The lowest energy per electron in the pair-hopping model on the strained honeycomb lattice

Spin-½ electrons move on an infinite two-dimensional lattice with sites A and B in each cell. Each cell's bonds, with the far end's cell offset in brackets, are of two types:
  α (zigzag chains): B–A(1,0), B–A(0,1), with t = 1, W = 1
  β (between chains): A–B, with t = 1.5, W = 2.25
Each site has three bonds.

  H = Σ_bonds [−t T_ij − W P_ij] + Σ_sites U d_i,

with T_ij = Σ_σ (c†_iσ c_jσ + h.c.), n_i = n_i↑ + n_i↓, d_i = n_i↑ n_i↓ and P_ij = c†_i↑ c†_i↓ c_j↓ c_j↑ + h.c. Here U = −2. What is the least x = x_c for which H + xN ≥ 0 at every electron number N? Then −x_c is the infimum of the energy per electron.

Bounds are rounded outwards (lower ones down, upper ones up), and Lanczos's values of Δ up; a tiny safety margin can shift even round values. Percentages come from the printed bounds.

A lower bound on x_c. A pair of energy Δ shows that x_c ≥ −Δ/2. At wave vector k the one-electron levels solve ε² − 4.25 − 3 cos k₁ − 3 cos k₂ − 2 cos(k₁ − k₂) = 0. Apply c†_A↑ c†_A↓ + c†_B↑ c†_B↓, summed over the cells R with phase exp(ik·R) at k = (0, 0), to the empty lattice. Lanczos's recursion from this state has the diagonal elements −6.25, 0, 0, 0, 0 and squared couplings 17, 176/17, 3079/187, ≈9.6271. Numbers marked ≈ are rounded from exact fractions, which the later steps use. Two vectors give Δ = −3.125 − √(625/64 + 17) ≤ −8.2985, and further ones −8.5620, −8.6424 and −8.6581.
A larger basis has every configuration, up to translation, that H reaches in a few steps from a pair within one site. With 128 of them, the lowest Δ is about −8.664 at k = (0, 0), −7.853 at (0, π/2), −6.690 at (0, π), −5.733 at (2π/3, −2π/3), −6.732 at (2π/3, 2π/3), −6.155 at (π, π/2) and −5.012 at (π, π). At k = (0, 0) the proved bounds are:
steps | configurations | x_c is at least
1 | 8 | 4.1492
2 | 20 | 4.2821
3 | 38 | 4.3219
4 | 62 | 4.3294
6 | 128 | 4.3319
9 | 272 | 4.3321
Going on to 470 configurations adds nothing at this precision.
One electron at k = (0, 0) has energy at most −3.5000, so x_c ≥ 3.5, which is no better.

An upper bound. Spread the terms of one cell of H + xN over equivalent places in a cluster operator h, or in several (I, II, …). The whole is then a positive sum of symmetric copies of these, so if the empty state is lowest in each, it is an exact ground state. The table has the least x for which this was proved, with each type of term's total shared equally and with the shares optimized. In equal sharing, each of several clusters counts once for every symmetric copy that it has per cell. All sites are equivalent. Sites are named by position, so B10 is site B of cell (1,0).
row | sites | bonds | equal weights | optimized | excess over 4.3321 | seconds
(a) | A00 B00; B00 A01 | 1β; 1α | 7.192 | 5.396 | 25% | <0.1
(b) | A00 B00 A01 | 1α 1β | 5.416 | 5.007 | 16% | <0.1
(c) | A00 B00 A01 B01 | 1α 2β | 6.287 | 4.846 | 12% | <0.1
(d) | A00 B00 A01 A10 | 2α 1β | 5.931 | 4.794 | 11% | <0.1
(e) | A01 B01 A10 B10 A11 | 2α 2β | 5.413 | 4.792 | 11% | <0.1
(f) | A00 B00 A01 B01 A10 | 2α 2β | 5.684 | 4.695 | 8.4% | 0.1
(g) | B00 A01 B01 A10 B10 A11 | 4α 2β | 4.844 | 4.735 | 9.3% | 0.2
(h) | A01 B01 A02 B10 A11 B11 | 3α 2β | 5.631 | 4.621 | 6.7% | 0.3
(i) | A00 B00 A01 B01 A10 B10 A11 | 4α 3β | 4.891 | 4.613 | 6.5% | 0.7
(j) | A01 B01 A02 B02 B10 A11 B11 | 3α 3β | 5.777 | 4.580 | 5.7% | 1
(k) | A00 B00 A01 B01 A10 B10 A11 B11 | 4α 4β | 5.101 | 4.582 | 5.8% | 4

Row (a), with sites numbered from 1 as listed, has bonds β 12 in I and α 12 in II. At x = 5.4, take
  h on I = −1.5 T_12 − 2.25 P_12 − 0.858(d_1 + d_2)/2 + 4.628(n_1 + n_2)/2.
  h on II = −2 T_12 − 2 P_12 − 3.142(d_1 + d_2)/2 + 6.172(n_1 + n_2)/2.
With 1, 2, … electrons the lowest levels are all positive: about 0.81, 0.003, 5.01, 8.40 on I; 1.09, 0.006, 5.69, 9.20 on II. So x_c ≤ 5.4. The table's 5.396 has a separate certificate, not shown, with less rounded coefficients.

Row (b) has bonds α 23, β 12. At x = 5.01, take
  h = −2 T_23 − 1.5 T_12 − 2 P_23 − 2.25 P_12 + 1.723 d_1 − 5.012 d_2 − 0.711 d_3 + 1.072 n_1 + 6.515 n_2 + 2.433 n_3.
The levels are all positive: about 0.50, 0.005, 1.88, 3.98, 11.64, 16.04. So x_c ≤ 5.01. The table's 5.007 has a separate certificate.

Row (f) has bonds α 23 25, β 12 34. At x = 4.7, take
  h = −1.212 T_23 − 0.788 T_25 − 1.108 T_12 − 0.392 T_34 − 1.78 P_23 − 0.22 P_25 − 2.467 P_12 + 0.217 P_34 + 1.174 d_1 − 3.089 d_2 − 1.46 d_3 − 0.007 d_4 − 0.618 d_5 + 1.172 n_1 + 5.158 n_2 + 2.229 n_3 + 0.089 n_4 + 0.752 n_5.
The levels are all positive: about 0.003, 0.005, 0.08, 0.13, 0.95, 1.27, 3.13, 4.47, 11.12, 14.80. So x_c ≤ 4.7. The table's 4.695 has a separate certificate.

Row (h) has bonds α 23 25 45, β 12 56. At x = 4.63, take
  h = −0.834(T_23 + T_45)/2 − 1.166 T_25 − 1.5(T_12 + T_56)/2 + 0.383(P_23 + P_45)/2 − 2.383 P_25 − 2.25(P_12 + P_56)/2 + 0.655(d_1 + d_6)/2 − 3.789(d_2 + d_5)/2 − 0.866(d_3 + d_4)/2 + 1.499(n_1 + n_6)/2 + 7.193(n_2 + n_5)/2 + 0.568(n_3 + n_4)/2.
The levels are all positive: about 0.15, 0.006, 0.16, 0.02, 0.32, 0.30, 1.04, 1.57, 3.99, 5.34, 11.33, 14.52. So x_c ≤ 4.63. The table's 4.621 has a separate certificate.

Row (j) is best, and equal weights reach only 4.844. Result: 4.3321 ≤ x_c ≤ 4.58. So no larger complex can lie more than 0.2479 per electron below the best of the trial states. The upper bound comes from row (j), by a separate certificate that is not shown.